Consistent marginals for the spin-½ XXZ sawtooth chain with off-diagonal exchange

Each cell n ∈ ℤ has spins aₙ and bₙ of length ½ (ħ = 1), and

H = Σₙ [aˣₙbˣₙ + aʸₙbʸₙ + bˣₙaˣₙ₊₁ + bʸₙaʸₙ₊₁ + 0.5 (aᶻₙbᶻₙ + bᶻₙaᶻₙ₊₁ + aᶻₙaᶻₙ₊₁) + aˣₙaˣₙ₊₁ + aʸₙaʸₙ₊₁ + aᶻₙbˣₙ + aˣₙbᶻₙ + bᶻₙaˣₙ₊₁ + bˣₙaᶻₙ₊₁].

Bound the ground-state energy per cell, e, by requiring a cluster's density matrix to look translation invariant.

Gaps and percentages come from the printed, rounded numbers, unless stated otherwise.

On the consecutive sites a₁, b₁, a₂, b₂, a₃ (written a₁…a₃), sharing each term equally among its copies gives

K = (1/2) (aˣ₁bˣ₁ + aʸ₁bʸ₁ + aˣ₂bˣ₂ + aʸ₂bʸ₂ + bˣ₁aˣ₂ + bʸ₁aʸ₂ + bˣ₂aˣ₃ + bʸ₂aʸ₃ + aˣ₁aˣ₂ + aʸ₁aʸ₂ + aˣ₂aˣ₃ + aʸ₂aʸ₃ + aᶻ₁bˣ₁ + aˣ₁bᶻ₁ + aᶻ₂bˣ₂ + aˣ₂bᶻ₂ + bᶻ₁aˣ₂ + bˣ₁aᶻ₂ + bᶻ₂aˣ₃ + bˣ₂aᶻ₃) + (1/4) (aᶻ₁bᶻ₁ + aᶻ₂bᶻ₂ + bᶻ₁aᶻ₂ + bᶻ₂aᶻ₃ + aᶻ₁aᶻ₂ + aᶻ₂aᶻ₃),

whose translates add up to H. The lowest of the 32 levels of K is −0.75863. So e ≥ −0.75863 (bounds are verified and rounded outwards). Averaged over translations, the true state has the same reduced density matrix (marginal) on a₁b₁a₂ and a₂b₂a₃, and minimizing ⟨K⟩ under that condition raises the bound to −0.75272. To see what matters, each row below requires one more operator to have the same mean on all its copies in the cluster. Each was picked for its gain and simplicity, from up to 13 tried at that step.

operator | copies' means in the previous optimal density matrix | e ≥ | part of the full gain so far | lost if only this row is dropped (from unrounded values)
aˣₙbˣₙ + aʸₙbʸₙ | −0.31, −0.18 | −0.75500 | 61% | 6%
bᶻₙaᶻₙ₊₁ | −0.133, −0.163 | −0.75387 | 81% | 11%
bˣₙaˣₙ₊₁ | −0.152, −0.169 | −0.75344 | 88% | 7%
aᶻₙbᶻₙ | −0.152, −0.139 | −0.75312 | 93% | 9%
aᶻₙbˣₙ + aˣₙbᶻₙ | −0.154, −0.149 | −0.75295 | 96% | 4%
bᶻₙaˣₙ₊₁ + bˣₙaᶻₙ₊₁ | −0.148, −0.156 | −0.75281 | 98% | 2%

The multipliers of these conditions add terms that cancel between translates. Rounded, they give the certificate

K′ = 0.45 (aˣ₁bˣ₁ + aʸ₁bʸ₁) + 0.55 (aˣ₂bˣ₂ + aʸ₂bʸ₂) + 0.5 (bˣ₁aˣ₂ + bʸ₁aʸ₂) + 0.5 (bˣ₂aˣ₃ + bʸ₂aʸ₃) + 0.2 aᶻ₁bᶻ₁ + 0.3 aᶻ₂bᶻ₂ + 0.35 bᶻ₁aᶻ₂ + 0.15 bᶻ₂aᶻ₃ + 0.5 (aˣ₁aˣ₂ + aʸ₁aʸ₂) + 0.5 (aˣ₂aˣ₃ + aʸ₂aʸ₃) + 0.25 aᶻ₁aᶻ₂ + 0.25 aᶻ₂aᶻ₃ + 0.45 (aᶻ₁bˣ₁ + aˣ₁bᶻ₁) + 0.55 (aᶻ₂bˣ₂ + aˣ₂bᶻ₂) + 0.55 (bᶻ₁aˣ₂ + bˣ₁aᶻ₂) + 0.45 (bᶻ₂aˣ₃ + bˣ₂aᶻ₃) + 0.05 bˣ₁aˣ₂ − 0.05 bˣ₂aˣ₃.

The lowest of the 32 levels of K′ is −0.75300. So e ≥ −0.75300. The last row's −0.75281 uses the multipliers before rounding, and the full −0.75272 uses all the conditions, in separate certificates.

Matrix-product states of bond dimension χ give e ≤ −0.7411 (χ = 2), −0.7439 (χ = 4) and −0.7440 (χ = 8 to 32). The best product state found has −0.6966, so the correlation energy is about 0.0474. The table's three lower bounds impose no condition, equal means for the terms of H, and equal marginals. The gap from the third to −0.7440 is given relative to the correlation energy.

best cluster tried of each length | states | no condition | terms of H | marginals | gap | time
a₁b₁a₂ | 8 | −0.763 | −0.763 | −0.763 | 40% | 0.01 s
a₁…b₂ | 16 | −0.887 | −0.763 | −0.763 | 40% | 0.01 s
a₁…a₃ | 32 | −0.75863 | −0.7528 | −0.75272 | 18% | 0.02 s
a₁…b₃ | 64 | −0.793 | −0.7523 | −0.7515 | 16% | 0.04 s
a₁…a₄ | 128 | −0.755 | −0.7474 | −0.7469 | 6.1% | 0.3 s
a₁…b₄ | 256 | −0.770 | −0.7474 | −0.7469 | 6.1% | 4 s

Hence −0.7469 ≤ e ≤ −0.7440. The lower bound comes from the marginals on a₁…a₄, by a separate certificate that is not printed. On a₁…b₄, operators outside H close 15% of the gap left at −0.7474.

uncertified mean (a selection) | optimum on 5 spins | on 8 | trial state
aˣₙbˣₙ + aʸₙbʸₙ | −0.235 | −0.228 | −0.221
bˣₙaˣₙ₊₁ + bʸₙaʸₙ₊₁ | −0.235 | −0.228 | −0.221
aᶻₙbᶻₙ | −0.144 | −0.141 | −0.139
bᶻₙaᶻₙ₊₁ | −0.144 | −0.141 | −0.139
aˣₙaˣₙ₊₁ + aʸₙaʸₙ₊₁ | 0.109 | 0.112 | 0.114
aᶻₙaᶻₙ₊₁ | 0.102 | 0.106 | 0.111
aᶻₙbˣₙ + aˣₙbᶻₙ | −0.149 | −0.158 | −0.167
bᶻₙaˣₙ₊₁ + bˣₙaᶻₙ₊₁ | −0.149 | −0.158 | −0.167

The optimum has entropy 1.00 bits on a₁…a₃ but 1.28 on a₁b₁a₂, a drop that no translation-invariant state can have. On a₁…b₄ the drop is 1.2 bits.

With coefficient g on O = aᶻₙbˣₙ + aˣₙbᶻₙ + bᶻₙaˣₙ₊₁ + bˣₙaᶻₙ₊₁, equal marginals within a₁…a₄ and freshly optimized trial states with χ ≤ 16 give:

g | e ≥ | e ≤ | product state | gap | ⟨O⟩ at the optimum | in the trial state
0.25 | −0.6305 | −0.6290 | −0.4100 | 0.68% | −0.044 | −0.033
0.5 | −0.6482 | −0.6427 | −0.4840 | 3.5% | −0.101 | −0.081
1 | −0.7469 | −0.7440 | −0.6966 | 6.1% | −0.315 | −0.333
1.5 | −0.949078 | −0.949061 | −0.945308 | 0.45% | −0.468 | −0.468
2 | −1.20058 | −1.20045 | −1.19466 | 2.2% | −0.531 | −0.530